A quantum dot of ten unit cubes in two layers

Layer 1:
· A · ·
B C · ·
D E · ·

Layer 2:
· F G H
· I · ·
· J · ·

Layers are stacked along z, with x to the right and y up the page. Bound the lowest eigenvalue λ of the continuum −∇² in the union of A to J, with ψ = 0 on its surface. Is the seven-point finite-difference eigenvalue a bound here?

Bounds are rounded outwards (lower ones down, upper ones up). Gaps come from the printed bounds.

Enlarging the dot lowers λ, so the enclosing 4×3×2 box gives λ ≥ π²(1/16 + 1/9 + 1/4) ≥ 4.180. The ball of the same volume 10, with a radius just under 1.3366, lies lower too (Faber–Krahn), so λ ≥ π²/1.3366² ≥ 5.524. Along a wall-to-wall chord of length ℓ, the kinetic energy is at least π²/ℓ² per unit probability. Summed over the axis-parallel chords through a point, 1/ℓ² is 1/9 + 1/9 + 1/4 = 17/36 in F; 1/9 + 1/4 + 1/4 = 11/18 in C and E; 1/9 + 1/4 + 1 = 49/36 in A, I and J; 1/4 + 1/4 + 1 = 3/2 in B and D; 1/9 + 1 + 1 = 19/9 in G and H. So λ ≥ 17π²/36 ≥ 4.660.

A plane section, which costs at least its own lowest level (certified separately), can replace two of the chords. Each cube then pays for its section and for the chord normal to it.

normal | sections and their lower bounds | a cheapest cube | λ ≥
x | ACEFIJ 3.56; BD 12.33; G, H 19.73 | F: 3.56 + π²/9 | 4.65
y | AFGH 9.35; BCI, DEJ 9.58 | A: 9.35 + π²/9 | 10.44
z | ABCDE 4.69; FGHIJ 9.18 | A: 4.69 + π²/4 | 7.15

The inscribed 1×3×2 box ACEFIJ gives λ ≤ 49π²/36 ≤ 13.44. A better trial state mixes the normalized ground states of three boxes, each extended by zero: u₁ on ACEFIJ (1×3×2, level 13.44), u₂ on BCDE (2×2×1, level 14.81) and u₃ on FGH (3×1×1, level 20.84). Where they overlap, (∫uᵢuⱼ, ∫∇uᵢ·∇uⱼ) is (0.291, 1.77) for u₁u₂; (0.0769, 0.359) for u₁u₃. These are rounded to the safe side, and ψ = 10u₁ + 7u₂ + u₃ has ∫ψ² ≥ 192.278 and ∫|∇ψ|² ≤ 2345.51, so λ ≤ 12.20.

Hersch's method gives each shared face its own number p, and adds p∫ψ² over that face to the energy on one side and −p∫ψ² on the other, which changes nothing in total. Each cube then separates into intervals with these Robin coefficients at their ends (∞ at walls), and λ is at least the lowest cube's level. The table gives each interval's two coefficients and its ground state, with rounded constants and coordinates measured within the cube, and adds up the exact levels, each rounded down.

cube | x ends: ground state | y | z | level ≥
A | (∞, ∞): sin(πx) | (−1.4, ∞): sinh(1.14(1−y)) | (∞, −0.2): sin(1.43z) | 9.86 − 1.31 + 2.05 = 10.60
B | (∞, −1.7): sinh(1.55x) | (0.4, ∞): sin(1.79(1−y)) | (∞, ∞): sin(πz) | −2.42 + 3.20 + 9.86 = 10.64
C | (1.7, ∞): sin(2.22(1−x)) | (0.4, 1.4): cos(1.19y − 0.32) | (∞, 1): sin(2.03z) | 4.94 + 1.41 + 4.11 = 10.46
D | (∞, −1.3): sinh(0.978x) | (∞, −0.4): sin(1.26y) | (∞, ∞): sin(πz) | −0.96 + 1.59 + 9.86 = 10.49
E | (1.3, ∞): sin(2.12(1−x)) | (∞, −0.4): sin(1.26y) | (∞, 1.3): sin(2.12z) | 4.49 + 1.59 + 4.49 = 10.57
F | (∞, 3): sin(2.46x) | (−0.4, ∞): sin(1.26(1−y)) | (0.2, ∞): sin(1.69(1−z)) | 6.03 + 1.59 + 2.85 = 10.47
G | (−3, 3): exp(−3x) | (∞, ∞): sin(πy) | (∞, ∞): sin(πz) | −9.00 + 9.86 + 9.86 = 10.72
H | (−3, ∞): sinh(2.98(1−x)) | (∞, ∞): sin(πy) | (∞, ∞): sin(πz) | −8.91 + 9.86 + 9.86 = 10.81
I | (∞, ∞): sin(πx) | (0.4, 0.4): cos(0.866y − 0.43) | (−1, ∞): (1−z) | 9.86 + 0.74 = 10.60
J | (∞, ∞): sin(πx) | (∞, −0.4): sin(1.26y) | (−1.3, ∞): sinh(0.978(1−z)) | 9.86 + 1.59 − 0.96 = 10.49

Hence λ ≥ 10.46, set by C, which beats the planes' 10.44. Subdividing tightens this. Each row below uses the optimal p on its grid for the lower bound, and Rayleigh–Ritz with piecewise triquadratic functions for the upper one. Graded parts grow as 1:3:5 from both ends.

parts per side | numbers p | functions | lower | upper | gap/upper | time
1 | 12 | 25 | 10.54 | 11.68 | 9.8% | 6 ms
2 equal | 168 | 387 | 10.82 | 11.50 | 5.9% | 30 ms
4 equal | 1632 | 4039 | 11.09 | 11.42 | 2.9% | 0.3 s
4 graded | 1632 | 4039 | 11.17 | 11.40 | 2.0% | 0.3 s
6 graded | 5832 | 14795 | 11.27 | 11.38 | 0.97% | 2.5 s

On a box, the seven-point Laplacian always underestimates λ. On this region it gives, in floating point:

spacing | inner points | eigenvalue | verdict
1/2 | 25 | 10.72 | too low
1/3 | 134 | 11.25 | too low
1/4 | 387 | 11.38 | inside the enclosure
1/6 | 1565 | 11.44 | too high
1/8 | 4039 | 11.44 | too high

It errs on both sides, so it is no bound of either kind.